# A lower bound from sets of anticommuting Pauli strings: the π electrons of vinyl chloride with its C1–C2 bond stretched to 1.85 Å

Vinyl chloride (C₂H₃Cl, SMILES C=CCl, with its heavy atoms numbered from the left), with its C1–C2 bond stretched from 1.32 to 1.85 Å. We keep 4 electrons in 3 localized RHF/6-31G* orbitals, and freeze the other 28. Filled in the mean field: 1 = p(Cl), 2 = π(C1–C2). Empty: 3 = π*(C1–C2). Only the repulsion integrals that round to at least 20 millihartree in size are kept, and the mean field of the others is included in h.

H = Σ h_pq E_pq + ½ Σ (pq|rs) (E_pq E_rs − δ_qr E_ps), where E_pq = a†_p↑ a_q↑ + a†_p↓ a_q↓. It is defined by these rounded integrals, in units of 10 millihartree, with h_pq = h_qp and (pq|rs) = (qp|rs) = (rs|pq). Any others are zero.
h11 = −143, h22 = −115, h33 = −103, h12 = −7, h13 = −1, h23 = 10
(11|11) = 51, (11|22) = 22, (11|33) = 24, (22|22) = 40, (22|33) = 41, (33|33) = 44
(13|13) = 2, (23|23) = 15
(11|13) = 6, (11|23) = −5, (22|13) = −4, (33|13) = −4
(12|23) = −3

Proved bounds are rounded outwards, and the gaps between them come from the printed numbers. Means, estimates and other approximate numbers below are rounded one at a time, so a list of them can miss its exact total in the last digit, and one that shows as zero may just be small. The bounds and gains that are used to compare choices come from unrounded coefficients, so a proof with rounded ones can differ from them. Choices that are combined are tuned again together, so their gains do not simply add.

The aim is to bound the lowest energy E with two up and two down electrons from below, mainly by using which terms of H anticommute.

## Pauli strings

Give each spin orbital a qubit, and write a string as its 3 up qubits, a dot and its 3 down qubits. The Jordan–Wigner mapping turns an occupation into (1 − Z)/2, and a hop a†_p a_q + a†_q a_p into (XZ…ZX + YZ…ZY)/2, running from p to q. With fixed numbers of up and down electrons, exchanging X and Y in a half that has an even number of each, as all of ours do, leaves a string's mean unchanged, and so does exchanging the two halves, in a ground state that is even or odd under reversing all spins. So we may add up the coefficients of such equivalent strings, and later use whichever of them is convenient. Then E is the mean, in that ground state, of
−248.75 + 72.5 ZII·III + 39.5 IZI·III + 24.5 IIZ·III + 11 ZZI·III + 11 ZIZ·III + 12.75 ZII·ZII + 11 ZII·IZI + 12 ZII·IIZ + 13 IZZ·III + 10 IZI·IZI + 20.5 IZI·IIZ + 11 IIZ·IIZ − 14 XXI·III + XIX·III − 5 XZX·III − 6 XZX·ZII + 4 XZX·IZI + 4 XZX·IIZ + 10 IXX·III + 5 ZXX·III + 5 IXX·ZII − 6 XXI·IXX + 2 XZX·XZX + 15 IXX·IXX

Each string P has P² = 1, so 1 ± P = (1 ± P)²/2 is a square. Bounding every string by itself gives E ≥ −248.75 − 325.75 = −574.5.

## A trial state

H is small enough to diagonalize numerically, so we use the ground state and its energy to choose a short trial state, allowing up to nine configurations and 36 determinants in all. For an upper bound, mix these configurations, where |↑↓2⟩ means a†_1↑ a†_2↓ a†_3↑ a†_3↓ acting on the vacuum, and so on:
φ1 = |220⟩
φ2 = |202⟩
φ3 = |↑↓2⟩ − |↓↑2⟩
The determinant |220⟩ has the energy −2·143 − 2·115 + 51 + 40 + 4·22 = −337. By the Slater–Condon rules, the lower triangle of ⟨φi|H + 337|φj⟩ is
φ1: 0
φ2: 15, 32
φ3: 0, −14, 104
Take ψ = 20 φ1 − 8 φ2 − φ3. Then ⟨ψ|H + 337|ψ⟩ = −2872 and ⟨ψ|ψ⟩ = 466, so E ≤ −337 − 2872/466 ≤ −343.16.

## Using the numbers of electrons

A term c P wastes |c| + c ⟨P⟩, which we work out, like the later slacks and sums of squares, from unrounded means. In ψ, the strings with only Z waste about 165.1, and the others waste 66.2. But the numbers of electrons are fixed, so
M↑ = 1 + ZII·III + IZI·III + IIZ·III
is zero. So we can add ½ (M B + B M) for any B, which is the product M B without the pairs of strings that anticommute. Each string in B adds its coefficient to all its products with a single Z, so it can reduce several of them at once. We can also subtract a product (1 ± P)(1 ± P′) of commuting strings, which is a square, and wastes little if one factor nearly vanishes in ψ. We let B have a constant, each single Z and each hop with a nonzero (pq|rr), and allow every product in which P and P′ are single Z, or are ZZ that share a Z. We expect good multiples to cancel the strings whose signs are wrong for ψ, and to leave large ones with the right sign, as the next step will need those. To find the multiples, we don't use ψ, but look ahead, and tune them for a high bound together with sets of anticommuting strings of any size, with a small penalty on the products. We keep those multiples throughout, though others may suit single strings or pairs better. With multiples that were tuned numerically, together with anticommuting sets, adding
M↑ (−26.25 − 9.25 ZII·III − 1.75 IZI·III − 0.5 IIZ·III − 13 III·ZII − 10 III·IZI − 0.5 XZX·III − 5 IXX·III + 5.5 III·XZX)
and subtracting
1.25(1 + ZII·III)(1 − III·IIZ) + 0.5(1 − IIZ·III)(1 − III·IIZ) + 10.5(1 + IZZ·III)(1 + IZI·IIZ)
leaves the constant −298.75 and these strings.

| string | coefficient | mean in ψ |
| --- | --- | --- |
| ZII·III | 22.75 | −1.00 |
| IZI·III | 1.5 | −0.72 |
| ZIZ·III | 1.25 | −0.72 |
| ZII·ZII | −0.25 | 0.99 |
| ZII·IZI | −12 | 0.73 |
| ZII·IIZ | 0.25 | −0.72 |
| IZZ·III | 0.25 | −1.00 |
| XXI·III | −14 | 0.03 |
| XIX·III | 0.5 | 0.00 |
| XZX·ZII | −0.5 | 0.00 |
| XZX·IZI | 9.5 | 0.00 |
| XZX·IIZ | 9.5 | 0.00 |
| IXX·III | 5 | 0.00 |
| IXX·ZII | 5 | 0.00 |
| XXI·IXX | −6 | 0.00 |
| XZX·XZX | 2 | 0.00 |
| IXX·IXX | 15 | −0.69 |

The products waste about 0.4. Now the strings with only Z waste about 4.2 and the others 56.2, and bounding each by itself gives E ≥ −298.75 − 105.25 = −404.

## Pairs of anticommuting strings

Two strings anticommute when the number of places at which they have different letters, neither of them I, is odd. If all the strings in A = Σ c P anticommute with each other, their cross terms cancel and A² = Σ c². So for any r ≥ √(Σ c²), r + A ≥ (r + A)²/2r ≥ 0, and the whole set costs r in place of Σ |c|. We take r to be that root, rounded up. A small term x that joins a large term z then adds only about x²/2z. So we expect a string whose mean is small to do best with a partner that is large and already has the right sign. A large string can be divided among several sets, and it is best divided in proportion to the sizes of its partners.

Searching numerically through the 87 inequivalent pairs for the best bound, and then dropping any that add little, gives these.

| set | r | slack in ψ |
| --- | --- | --- |
| 8.6 ZII·III + 9.5 XZX·IZI | 12.82 | 4.26 |
| 8.65 ZII·III + 9.5 XZX·IIZ | 12.85 | 4.24 |
| −5.8 XXI·III + 5 IYY·III | 7.66 | 7.46 |
| −5.9 XXI·III + 5 IYY·ZII | 7.74 | 7.54 |
| 5.5 ZII·III − 6 YYI·IXX | 8.14 | 2.66 |
| −2.3 XXI·III + 2 XZX·XZX | 3.05 | 2.97 |
| 1.5 IZI·III + 1.5 IYY·IYY | 2.13 | 0.02 |
| 1.25 ZIZ·III + 1.3 IYY·IYY | 1.81 | 0.02 |
| −12 ZII·IZI + 12.2 IYY·IYY | 17.12 | 0.04 |

That leaves, outside any set,
−0.25 ZII·ZII + 0.25 ZII·IIZ + 0.25 IZZ·III + 0.5 XIX·III − 0.5 XZX·ZII
whose sizes add up to 1.75, with a slack of about 1.07 in ψ.
Hence E ≥ −298.75 − 12.82 − 12.85 − 7.66 − 7.74 − 8.14 − 3.05 − 2.13 − 1.81 − 17.12 − 1.75 = −373.82.

## Larger sets

The same square shows that the means of anticommuting strings obey the uncertainty relation Σ ⟨P⟩² ≤ 1. The bound above, with its best shares, would be reached if each string had the mean −c/r of its set, or ±1 outside any set. A larger set can help only if those means break the relation. Repeat the numerical search, with sets of any size. Its result includes six larger sets. The table has the three with the largest r, and for comparison four random sets, cut to their three largest strings. The last column is what each would add alone to the pairs' bound (computed, not proved).

| source | strings | means that reach the bound | their sum of squares | the same sum in ψ | gain |
| --- | --- | --- | --- | --- | --- |
| the search | ZII·III, XXI·III, XZX·IIZ, XZX·XZX | −0.67, 0.76, −0.74, −0.65 | 2.00 | 0.99 | 4.4 |
| the search | ZII·IZI, XXI·III, XZX·IZI, IYY·XXI, IYY·IYY | 0.70, 0.76, −0.74, 0.74, −0.71 | 2.67 | 1.00 | 9.4 |
| the search | ZII·IZI, XZX·IZI, III·XXI, III·IYY | 0.70, −0.74, 0.76, −0.65 | 2.04 | 0.53 | 4.6 |
| random | ZII·III, XXI·IXX, XZX·YZY | −0.67, 0.74, −0.65 | 1.42 | 0.99 | 1.0 |
| random | ZII·IZI, XXI·III, ZII·IXX | 0.70, 0.76, −0.65 | 1.49 | 0.53 | 1.7 |
| random | XIX·III, IYY·ZII, IYY·XXI | −1.00, −0.65, 0.74 | 1.97 | 0.00 | 0.4 |
| random | XZX·ZII, III·XIX, ZII·IYY | 1.00, −1.00, −0.65 | 2.42 | 0.00 | 0.5 |

In full, that search gives these sets.

| set | r | slack in ψ |
| --- | --- | --- |
| −2.7 ZII·IZI + 2.3 XZX·IZI − 1.5 III·XXI + 5 III·IYY | 6.32 | 4.31 |
| 22.75 ZII·III − 6.1 XXI·III + 9.5 XZX·IIZ + 1.9 XZX·XZX | 25.47 | 2.61 |
| 1.5 IZI·III − 0.7 XXI·III + 2.1 IYY·ZII − 0.6 IYY·XXI | 2.75 | 1.64 |
| 1.25 ZIZ·III − 0.5 XXI·III + 1.7 IYY·ZII − 0.5 IYY·XXI | 2.23 | 1.31 |
| −0.7 ZII·IZI − 0.4 XXI·III − 0.5 XZX·ZII + 1.2 ZII·IXX + 0.1 XZX·YZY − 0.3 IYY·YYI | 1.57 | 1.05 |
| −8.6 ZII·IZI − 4.8 XXI·III + 7.2 XZX·IZI − 4.6 IYY·XXI + 15 IYY·IYY | 19.88 | 3.18 |

That leaves, outside any set,
−0.25 ZII·ZII + 0.25 ZII·IIZ + 0.25 IZZ·III + 0.5 XIX·III
whose sizes add up to 1.25, with a slack of about 0.57 in ψ.
Hence E ≥ −298.75 − 6.32 − 25.47 − 2.75 − 2.23 − 1.57 − 19.88 − 1.25 = −358.22.

## Result

So −358.22 ≤ E ≤ −343.16 is proved for this Hamiltonian. The window is 15.06 wide (about 151 millihartree). Diagonalizing in floating point gives E ≈ −343.24, which isn't part of the proof.

# The same method for the π electrons of vinyl chloride with its C1–C2 bond stretched to 2.20 Å

Vinyl chloride (C₂H₃Cl, SMILES C=CCl, with its heavy atoms numbered from the left), with its C1–C2 bond stretched from 1.32 to 2.20 Å. We keep 4 electrons in 3 localized RHF/6-31G* orbitals, and freeze the other 28. Filled in the mean field: 1 = p(Cl), 2 = π(C1–C2). Empty: 3 = π*(C1–C2). Only the repulsion integrals that round to at least 20 millihartree in size are kept, and the mean field of the others is included in h.

H = Σ h_pq E_pq + ½ Σ (pq|rs) (E_pq E_rs − δ_qr E_ps), where E_pq = a†_p↑ a_q↑ + a†_p↓ a_q↓. It is defined by these rounded integrals, in units of 10 millihartree, with h_pq = h_qp and (pq|rs) = (qp|rs) = (rs|pq). Any others are zero.
h11 = −139, h22 = −105, h33 = −103, h12 = −5, h13 = −1, h23 = 5
(11|11) = 50, (11|22) = 19, (11|33) = 27, (22|22) = 40, (22|33) = 35, (33|33) = 45
(13|13) = 3, (23|23) = 13
(11|13) = 6, (11|23) = −6, (22|13) = −4, (22|23) = 6, (33|12) = 2, (33|13) = −5, (33|23) = −7
(12|23) = −3

The aim is to bound the lowest energy E with two up and two down electrons from below, mainly by using which terms of H anticommute.

## Pauli strings

Give each spin orbital a qubit, and write a string as its 3 up qubits, a dot and its 3 down qubits. With fixed numbers of up and down electrons, exchanging X and Y in a half that has an even number of each, as all of ours do, leaves a string's mean unchanged, and so does exchanging the two halves, in a ground state that is even or odd under reversing all spins. So we may add up the coefficients of such equivalent strings, and later use whichever of them is convenient. Then E is the mean, in that ground state, of
−240.25 + 69.5 ZII·III + 37.5 IZI·III + 26.5 IIZ·III + 9.5 ZZI·III + 12 ZIZ·III + 12.5 ZII·ZII + 9.5 ZII·IZI + 13.5 ZII·IIZ + 11 IZZ·III + 10 IZI·IZI + 17.5 IZI·IIZ + 11.25 IIZ·IIZ − 6 XXI·III − 2 XXZ·III − 2 XXI·IIZ + XIX·III − 6 XZX·III − 6 XZX·ZII + 4 XZX·IZI + 5 XZX·IIZ − 3 IXX·III + 6 ZXX·III + 6 IXX·ZII − 6 IXX·IZI + 7 IXX·IIZ − 6 XXI·IXX + 3 XZX·XZX + 13 IXX·IXX

Bounding every string by itself gives E ≥ −240.25 − 322.25 = −562.5.

## A trial state

H is small enough to diagonalize numerically, so we use the ground state and its energy to choose a short trial state, allowing up to nine configurations and 36 determinants in all. For an upper bound, mix these configurations, where |2↑↓⟩ means a†_1↑ a†_1↓ a†_2↑ a†_3↓ acting on the vacuum, and so on:
φ1 = |220⟩
φ2 = |202⟩
φ3 = |2↑↓⟩ − |2↓↑⟩
φ4 = |↑2↓⟩ − |↓2↑⟩
The determinant |220⟩ has the energy −2·139 − 2·105 + 50 + 40 + 4·19 = −322. By the Slater–Condon rules, the lower triangle of ⟨φi|H + 322|φj⟩ is
φ1: 0
φ2: 13, 35
φ3: −2, −28, 46
φ4: 0, 6, 6, 70
Take ψ = 20 φ1 − 9 φ2 − 4 φ3 + φ4. Then ⟨ψ|H + 322|ψ⟩ = −2891 and ⟨ψ|ψ⟩ = 515, so E ≤ −322 − 2891/515 ≤ −327.61.

## Using the numbers of electrons

A term c P wastes |c| + c ⟨P⟩, which we work out, like the later slacks and sums of squares, from unrounded means. In ψ, the strings with only Z waste about 164.8, and the others waste 70.1. But the numbers of electrons are fixed, so
M↑ = 1 + ZII·III + IZI·III + IIZ·III
is zero. So we can add ½ (M B + B M) for any B, which is the product M B without the pairs of strings that anticommute. With multiples that were tuned numerically, together with anticommuting sets, adding
M↑ (−27 − 9 ZII·III − 0.5 IZI·III − 3 IIZ·III − 11.25 III·ZII − 10 III·IZI − 2.25 III·IIZ + 2 XXI·III + 5.25 III·XZX − 6 III·IXX)
and subtracting
1.25(1 + ZII·III)(1 + III·ZII) + 3(1 − IIZ·III)(1 − III·IIZ) + 5.25(1 + IZZ·III)(1 + IZI·IIZ)
leaves the constant −289.25 and these strings.

| string | coefficient | mean in ψ |
| --- | --- | --- |
| ZII·III | 19.75 | −1.00 |
| IIZ·III | 0.25 | 0.62 |
| ZII·IZI | −11.75 | 0.62 |
| IZZ·III | 2.25 | −1.00 |
| IIZ·IIZ | 0.75 | 0.87 |
| XXI·III | −4 | 0.02 |
| XXI·IIZ | −2 | 0.02 |
| XIX·III | 1 | −0.08 |
| XZX·III | −0.75 | 0.08 |
| XZX·ZII | −0.75 | −0.08 |
| XZX·IZI | 9.25 | −0.08 |
| XZX·IIZ | 10.25 | 0.08 |
| IXX·III | −9 | −0.17 |
| ZXX·III | 6 | 0.17 |
| IXX·IZI | −12 | 0.45 |
| IXX·IIZ | 1 | −0.45 |
| XXI·IXX | −6 | 0.03 |
| XZX·XZX | 3 | 0.00 |
| IXX·IXX | 13 | −0.64 |

The products waste about 1.9. Now the strings with only Z waste about 6.4 and the others 66.1, and bounding each by itself gives E ≥ −289.25 − 112.75 = −402.

## Pairs of anticommuting strings

Searching numerically through the 134 inequivalent pairs for the best bound, and then dropping any that add little, gives these.

| set | r | slack in ψ |
| --- | --- | --- |
| 4.1 ZII·III − 4 XXI·III | 5.73 | 1.58 |
| 2 ZII·III − 2 XXI·IIZ | 2.83 | 0.81 |
| ZII·III + YIY·III | 1.42 | 0.35 |
| 9.55 ZII·III + 9.25 XZX·IZI | 13.3 | 3.07 |
| 2.3 ZII·III + 2.3 XZX·IIZ | 3.26 | 1.15 |
| −1.2 ZII·IZI + 1.2 XZX·IIZ | 1.7 | 1.05 |
| 5.75 XZX·IIZ + 6 ZYY·III | 8.32 | 9.79 |
| XZX·IIZ + IXX·IIZ | 1.42 | 1.05 |
| −3.3 ZII·IZI − 3.2 IZI·IXX | 4.6 | 1.11 |
| −9 IXX·III − 8.8 IZI·IXX | 12.59 | 10.16 |
| 0.8 ZII·III + 0.8 XZX·XZX | 1.14 | 0.35 |
| 2.25 IZZ·III + 2.2 XZX·XZX | 3.15 | 0.92 |
| −7.25 ZII·IZI + 7.1 IYY·IYY | 10.15 | 1.14 |
| −6 IYY·XXI + 5.9 IYY·IYY | 8.42 | 4.45 |

That leaves, outside any set,
0.25 IIZ·III + 0.75 IIZ·IIZ − 0.75 XZX·III − 0.75 XZX·ZII
whose sizes add up to 2.5, with a slack of about 3.31 in ψ.
Hence E ≥ −289.25 − 5.73 − 2.83 − 1.42 − 13.3 − 3.26 − 1.7 − 8.32 − 1.42 − 4.6 − 12.59 − 1.14 − 3.15 − 10.15 − 8.42 − 2.5 = −369.78.

## Larger sets

Repeat the numerical search, with sets of any size. Its result includes ten larger sets. The table has the three with the largest r, and for comparison four random sets, cut to their three largest strings. The last column is what each would add alone to the pairs' bound (computed, not proved).

| source | strings | means that reach the bound | their sum of squares | the same sum in ψ | gain |
| --- | --- | --- | --- | --- | --- |
| the search | ZII·IZI, XXI·III, XZX·IZI, IZI·IXX, IYY·XXI, IYY·IYY | 0.72, 0.70, −0.70, 0.70, 0.72, −0.70 | 2.98 | 1.00 | 12.3 |
| the search | IIZ·IIZ, XZX·IZI, ZYY·III, IIZ·XZX, IZI·IXX, YYI·IXX | −1.00, −0.70, −0.72, −0.70, 0.70, 0.72 | 3.49 | 1.00 | 8.4 |
| the search | ZII·III, XXI·IIZ, XZX·IIZ, YYI·IXX, YZY·YZY | −0.72, 0.70, −0.70, 0.72, −0.70 | 2.49 | 1.00 | 4.4 |
| random | XXI·IIZ, XZX·IIZ, III·IYY | 0.70, −0.70, 0.72 | 1.49 | 0.04 | 0.8 |
| random | XIX·III, YYI·IYY, IYY·XXI | −0.70, 0.72, 0.72 | 1.51 | 0.01 | 0.5 |
| random | XZX·IIZ, ZYY·III, IZI·IXX | −0.70, −0.72, 0.70 | 1.49 | 0.24 | 2.1 |
| random | XZX·IIZ, IXX·XXI, IYY·IYY | −0.70, 0.72, −0.70 | 1.49 | 0.41 | 2.1 |

In full, that search gives these sets.

| set | r | slack in ψ |
| --- | --- | --- |
| 2.9 ZII·III − 0.3 XXI·IIZ + YIY·III − 0.4 XXI·IXX | 3.11 | 0.12 |
| 2.2 ZII·III − 0.2 XXI·IIZ − 0.75 XZX·III − 0.3 XXI·IXX | 2.36 | 0.10 |
| 0.3 IIZ·IIZ + 1.4 XZX·IZI − 3.9 IXX·III + 1.4 IIZ·XZX − 1.9 IZI·IXX − 0.6 YYI·IXX | 4.82 | 4.87 |
| 0.45 IIZ·IIZ + 2.2 XZX·IZI + 6 ZYY·III + 2.35 IIZ·XZX − 2.9 IZI·IXX − 0.9 YYI·IXX | 7.47 | 7.56 |
| 5.7 ZII·III − 0.9 XXI·III + 1.8 XZX·IIZ + 0.7 XZX·XZX | 6.09 | 0.54 |
| 2.25 IZZ·III − 0.4 XXI·III + 0.7 XZX·IIZ + 0.3 XZX·XZX | 2.41 | 0.22 |
| 2.3 ZII·III − 0.2 XXI·IIZ − 0.75 XZX·ZII − 0.3 XXI·IXX + 0.3 YZY·XZX | 2.47 | 0.22 |
| 6.65 ZII·III − 0.7 XXI·IIZ + 2.1 XZX·IIZ − 0.8 YYI·IXX + 0.9 YZY·YZY | 7.12 | 0.62 |
| −3 ZII·IZI + 1.9 XZX·IIZ − 0.6 IIZ·XXI − 5.1 III·IYY + 0.8 XZX·YZY − 0.7 IXX·XXI | 6.34 | 5.47 |
| −8.75 ZII·IZI − 2.7 XXI·III + 5.65 XZX·IZI − 7.2 IZI·IXX − 2 IYY·XXI + 13 IYY·IYY | 18.46 | 0.97 |

That leaves, outside any set,
0.25 IIZ·III + IXX·IIZ
whose sizes add up to 1.25, with a slack of about 0.95 in ψ.
Hence E ≥ −289.25 − 3.11 − 2.36 − 4.82 − 7.47 − 6.09 − 2.41 − 2.47 − 7.12 − 6.34 − 18.46 − 1.25 = −351.15.

## Result

So −351.15 ≤ E ≤ −327.61 is proved for this Hamiltonian. The window is 23.54 wide (about 235 millihartree). Diagonalizing in floating point gives E ≈ −327.68, which isn't part of the proof.

# The same method for the π electrons of vinyl chloride with its C1–C2 bond stretched to 3.25 Å

Vinyl chloride (C₂H₃Cl, SMILES C=CCl, with its heavy atoms numbered from the left), with its C1–C2 bond stretched from 1.32 to 3.25 Å. We keep 4 electrons in 3 localized RHF/6-31G* orbitals, and freeze the other 28. Filled in the mean field: 1 = p(Cl), 2 = p(C1). Empty: 3 = p(C2). Only the repulsion integrals that round to at least 20 millihartree in size are kept, and the mean field of the others is included in h.

H = Σ h_pq E_pq + ½ Σ (pq|rs) (E_pq E_rs − δ_qr E_ps), where E_pq = a†_p↑ a_q↑ + a†_p↓ a_q↓. It is defined by these rounded integrals, in units of 10 millihartree, with h_pq = h_qp and (pq|rs) = (qp|rs) = (rs|pq). Any others are zero.
h11 = −125, h22 = −107, h33 = −82, h13 = 6, h23 = 2
(11|11) = 49, (11|22) = 12, (11|33) = 32, (22|22) = 54, (22|33) = 16, (33|33) = 57
(13|13) = 5
(11|13) = −6, (22|23) = −2, (33|13) = 8

The aim is to bound the lowest energy E with two up and two down electrons from below, mainly by using which terms of H anticommute.

## Pauli strings

Give each spin orbital a qubit, and write a string as its 3 up qubits, a dot and its 3 down qubits. With fixed numbers of up and down electrons, exchanging X and Y in a half that has an even number of each, as all of ours do, leaves a string's mean unchanged, and so does exchanging the two halves, in a ground state that is even or odd under reversing all spins. So we may add up the coefficients of such equivalent strings, and later use whichever of them is convenient. Then E is the mean, in that ground state, of
−216.5 + 59 ZII·III + 52 IZI·III + 8 IIZ·III + 6 ZZI·III + 13.5 ZIZ·III + 12.25 ZII·ZII + 6 ZII·IZI + 16 ZII·IIZ + 8 IZZ·III + 13.5 IZI·IZI + 8 IZI·IIZ + 14.25 IIZ·IIZ + 14 XZX·III + 6 XZX·ZII − 8 XZX·IIZ + 2 IXX·III + 2 IXX·IZI + 5 XZX·XZX

Bounding every string by itself gives E ≥ −216.5 − 253.5 = −470.

## A trial state

H is small enough to diagonalize numerically, so we use the ground state and its energy to choose a short trial state, allowing up to nine configurations and 36 determinants in all. For an upper bound, mix these configurations, where |220⟩ means a†_1↑ a†_1↓ a†_2↑ a†_2↓ acting on the vacuum, and so on:
φ1 = |220⟩
φ2 = |022⟩
The determinant |220⟩ has the energy −2·125 − 2·107 + 49 + 54 + 4·12 = −313. By the Slater–Condon rules, the lower triangle of ⟨φi|H + 313|φj⟩ is
φ1: 0
φ2: 5, 110
Take ψ = 20 φ1 − φ2. Then ⟨ψ|H + 313|ψ⟩ = −90 and ⟨ψ|ψ⟩ = 401, so E ≤ −313 − 90/401 ≤ −313.22.

## Using the numbers of electrons

A term c P wastes |c| + c ⟨P⟩, which we work out, like the later slacks and sums of squares, from unrounded means. In ψ, the strings with only Z waste about 120.3, and the others waste 36.5. But the numbers of electrons are fixed, so
M↑ = 1 + ZII·III + IZI·III + IIZ·III
is zero. So we can add ½ (M B + B M) for any B, which is the product M B without the pairs of strings that anticommute. With multiples that were tuned numerically, together with anticommuting sets, adding
M↑ (−29.5 − 9 ZII·III − IZI·III − 4.5 IIZ·III − 10.75 III·ZII − 5.5 III·IZI − 2.5 III·IIZ)
and subtracting
1.5(1 + ZII·III)(1 + III·ZII) + 8(1 + IZI·III)(1 + III·IZI) + 11.75(1 − IIZ·III)(1 − III·IIZ)
leaves the constant −281.75 and these strings.

| string | coefficient | mean in ψ |
| --- | --- | --- |
| ZII·III | 6.75 | −1.00 |
| IIZ·III | −5 | 1.00 |
| ZZI·III | −4 | 1.00 |
| ZII·IZI | −10.25 | 1.00 |
| ZII·IIZ | 2.75 | −1.00 |
| IZZ·III | 2.5 | −1.00 |
| XZX·III | 14 | 0.00 |
| XZX·ZII | 6 | 0.00 |
| XZX·IIZ | −8 | 0.00 |
| IXX·III | 2 | 0.00 |
| IXX·IZI | 2 | 0.00 |
| XZX·XZX | 5 | −0.10 |

The products waste about 0.1. Now the strings with only Z waste about 0.1 and the others 36.5, and bounding each by itself gives E ≥ −281.75 − 68.25 = −350.

## Pairs of anticommuting strings

Searching numerically through the 44 inequivalent pairs for the best bound, and then dropping any that add little, gives these.

| set | r | slack in ψ |
| --- | --- | --- |
| −5 IIZ·III + 4.4 XZX·III | 6.67 | 1.69 |
| −4 ZZI·III + 3.5 XZX·III | 5.32 | 1.34 |
| −7.05 ZII·IZI + 6.1 XZX·III | 9.33 | 2.32 |
| 6.75 ZII·III − 8 XZX·IIZ | 10.47 | 3.75 |
| 1.8 XZX·ZII + 2 IXX·III | 2.7 | 2.70 |
| 1.8 XZX·ZII + 2 IXX·IZI | 2.7 | 2.70 |
| 2.75 ZII·IIZ + 2.4 ZII·XZX | 3.65 | 0.90 |
| −3.2 ZII·IZI + 2.8 XZX·XZX | 4.26 | 0.80 |
| 2.5 IZZ·III + 2.2 XZX·XZX | 3.34 | 0.63 |

Hence E ≥ −281.75 − 6.67 − 5.32 − 9.33 − 10.47 − 2.7 − 2.7 − 3.65 − 4.26 − 3.34 = −330.19.

## Larger sets

Repeat the numerical search, with sets of any size. Its result includes five larger sets. The table has the three with the largest r, and for comparison four random sets, cut to their three largest strings. The last column is what each would add alone to the pairs' bound (computed, not proved).

| source | strings | means that reach the bound | their sum of squares | the same sum in ψ | gain |
| --- | --- | --- | --- | --- | --- |
| the search | ZII·IZI, XZX·IIZ, IZI·IXX, XZX·XZX | 0.75, 0.76, −0.75, −0.66 | 2.14 | 1.00 | 2.4 |
| the search | ZII·III, XZX·ZII, XZX·XZX | −0.64, −0.66, −0.66 | 1.29 | 1.00 | 0.2 |
| the search | IIZ·III, XZX·III, IXX·IZI | 0.75, −0.66, −0.75 | 1.56 | 0.99 | 1.1 |
| random | ZII·III, XZX·IIZ, XZX·XZX | −0.64, 0.76, −0.66 | 1.43 | 1.00 | 1.6 |
| random | ZZI·III, XZX·ZII, XZX·XZX | 0.75, −0.66, −0.66 | 1.44 | 1.00 | 0.8 |
| random | ZZI·III, XZX·IIZ, YZY·XZX | 0.75, 0.76, −0.66 | 1.58 | 1.00 | 1.3 |
| random | ZII·IIZ, XZX·III, ZII·XZX | −0.75, −0.66, −0.66 | 1.43 | 1.00 | 0.9 |

In full, that search gives these sets.

| set | r | slack in ψ |
| --- | --- | --- |
| 2.5 IZZ·III + 2.2 XZX·III | 3.34 | 0.85 |
| −4 ZZI·III + 4 XZX·III + 2 IXX·III | 6 | 2.02 |
| −5 IIZ·III + 4.6 XZX·III + 0.7 IXX·IZI | 6.84 | 1.86 |
| 2.75 ZII·IIZ + 3.2 XZX·III + 2.3 ZII·XZX | 4.81 | 2.06 |
| 6.75 ZII·III + 3.7 XZX·ZII + 1.9 XZX·XZX | 7.93 | 1.02 |
| −10.25 ZII·IZI − 8 XZX·IIZ + 1.3 IZI·IXX + 3.1 XZX·XZX | 13.43 | 2.92 |

Hence E ≥ −281.75 − 3.34 − 6 − 6.84 − 4.81 − 7.93 − 13.43 = −324.1.

## Result

So −324.10 ≤ E ≤ −313.22 is proved for this Hamiltonian. The window is 10.88 wide (about 109 millihartree). Diagonalizing in floating point gives E ≈ −313.25, which isn't part of the proof.